Free energy of the spin-½ XY ferromagnet on the stacked Lieb lattice at T = 4

The infinite stacked Lieb lattice has sites A, B and C in each cell (x,y,z). The bonds are A–A(0,0,1), A–B, A–B(−1,0,0), A–C, A–C(0,−1,0), B–B(0,0,1), C–C(0,0,1) and their translates, where a bare letter means cell 0. Each site has Pauli matrices X, Y, Z, and H is the sum of −XᵢXⱼ − YᵢYⱼ over bonds. Bound f = −T ln tr e^(−H/T) per site.

Bounds are rounded outwards (lower ones down, upper ones up). Gaps and their scale Δ come from the printed numbers, and Δ is rounded up.

Cover the lattice with copies of a tile of N sites. The product of their Gibbs states gives Nf ≤ −T ln tr e^(−H_tile/T) + ⟨cut bonds⟩ (Gibbs–Bogoliubov). For a lower bound, put bonds related by H's symmetries in one class, and divide each coupling in the tile by the share of its class that the tiles keep. H is then the mean of that tiling's symmetric images, and as f is concave in H, Nf is at least the scaled tile's free energy.

The tile 1 = A, 2 = B, 3 = C has these levels, with Sᶻ = ΣZᵢ/2.
Sᶻ = ±1/2: on ↑↑↓, ↑↓↑, ↓↑↑, [0, 0, −2; 0, 0, −2; −2, −2, 0] gives −2√2, 0, 2√2
Sᶻ = ±3/2: 0
The trace is 2e^(0.7071) + 4 + 2e^(−0.707) ≈ 9.042, and the cut bonds average zero, so f ≤ −2.9358. It lacks a class of bond, and so gives no lower bound.

The tile 1 = A, 2 = B, 3 = C, 4 = A(0,0,1), 5 = B(0,0,1), 6 = C(0,0,1), repeated by (1,0,0), (0,1,0) and (0,0,2), has these levels.
Sᶻ = 0: −9.069, −2 − 2√2, −4.301, −2√3 (×2), −3.354, −2 (×2), 2 − 2√2, −0.122, 0.122, −2 + 2√2, 2 (×2), 3.354, 2√3 (×2), 4.301, 2 + 2√2, 9.069
Sᶻ = ±1: the characteristic polynomial has the factor E⁴ − 72E² + 640, and the levels are −7.849, −2√6, −3.223, −2√2 (×2), 0 (×5), 2√2 (×2), 3.223, 2√6, 7.849
Sᶻ = ±2: on ↑↑↑↑↑↓, ↑↑↑↑↓↑, ↑↑↑↓↑↑, ↑↑↓↑↑↑, ↑↓↑↑↑↑, ↓↑↑↑↑↑, [0, 0, −2, −2, 0, 0; 0, 0, −2, 0, −2, 0; −2, −2, 0, 0, 0, −2; −2, 0, 0, 0, 0, −2; 0, −2, 0, 0, 0, −2; 0, 0, −2, −2, −2, 0] gives −2 − 2√2, −2, 2 − 2√2, −2 + 2√2, 2, 2 + 2√2
Sᶻ = ±3: 0
With them unrounded, the trace is e^(2.27) + 2e^(1.96) + 2e^(1.22) + 3e^(1.21) + e^(1.08) + … ≈ 98.81, so f ≤ −3.0621. Scaling 1–2, 1–3, 1–4, 2–5, 4–5, 3–6, 4–6 by 2 makes the trace e^(4.53) + 2e^(3.92) + 2e^(2.45) + 3e^(2.41) + e^(2.15) + … ≈ 338.25, so f ≥ −3.8826.

These are the bounds from the most compact tiles found, with times that leave out that search.
N | bonds kept | f ≥ | f ≤ | time
3 | 2 of 7 | – | −2.9358 | 0.02 s
6 | 7 of 14 | −3.8826 | −3.0621 | 0.01 s
9 | 12 of 21 | −3.7664 | −3.1027 | 0.07 s
12 | 17 of 28 | −3.7276 | −3.1230 | 3 s

Now order the sites by z, then y, then x, then letter. Give each a shield, a few earlier sites, and let h be its bonds to earlier sites. By strong subadditivity, f is at least the mean over sites of ⟨h⟩ − T[S(site and shield) − S(shield)]. Each term alone is at least −T ln λmax(R), where R is e^(−h/T) traced over the site.
A has the earlier neighbours B(−1,0,0), C(0,−1,0), A(0,0,−1), and R has eigenvalues 2.128 (×4), 2.399 (×2), 2.942 (×2). Its shield then grows by C(0,0,−1), B(0,0,−1).
B has the earlier neighbours A, B(0,0,−1), and R has eigenvalues 2.000, 2.261 (×2), 2.521. Its shield then grows by C(1,−1,0), A(1,0,−1), C(1,0,−1).
C has the earlier neighbours A, C(0,0,−1), and R has eigenvalues 2.000, 2.261 (×2), 2.521. Its shield then grows by A(0,1,−1), B(0,1,−1), C(0,1,−1).
So −(4/3) ln(2.942 × 2.521 × 2.521) gives f ≥ −3.91. The Markov entropy decomposition instead minimizes that mean over density matrices that agree wherever their images under H's symmetries overlap, with shields grown to k sites. Its gap to the best tiling's f ≤ −3.1230 is given relative to Δ = 0.637, the most that the best lower bound lets f lie below −T ln 2.
k | unknown averages | f ≥ | gap/Δ | time
2 | 18 | −3.6654 | 85% | 0.2 s
3 | 44 | −3.4825 | 56% | 0.3 s
4 | 165 | −3.4341 | 49% | 1 s
5 | 536 | −3.4086 | 45% | 4 s

These are some uncertified averages in the density matrices that attain those bounds, with a dash where none of them holds the sites.
average | k = 2 | k = 3 | k = 5
⟨XX⟩ on A, A(0,0,1) | 0.364 | 0.336 | 0.306
⟨XX⟩ on A, B | 0.360 | 0.330 | 0.293
⟨XX⟩ on B, B(0,0,1) | 0.356 | 0.313 | 0.280
⟨XX⟩ on B(−1,0,0), C(0,−1,0) | 0.567 | 0.263 | 0.192
⟨XX⟩ on B(−1,0,0), A(0,0,−1) | 0.571 | 0.319 | 0.195
⟨XX⟩ on A, C(1,−1,0) | – | 0.442 | 0.424
⟨XX⟩ on B(0,0,−1), C(1,−1,0) | – | 0.463 | 0.144
⟨XX⟩ on A, A(0,1,−1) | – | 0.585 | 0.360

With translations as the only lattice symmetry, k = 4 gives −3.4882. For comparison, the high-temperature series −T ln 2 − (7/3)T⁻¹ + (13/18)T⁻³ is no bound. It is set beside the bounds on f here.
T | k = 4 ≥ | tiles ≤ | series
16 | −11.239 | −11.178 | −11.236
8 | −5.851 | −5.721 | −5.835
4 | −3.435 | −3.123 | −3.345
2 | −2.744 | −2.053 | −2.463
1 | −2.738 | −1.763 | −2.304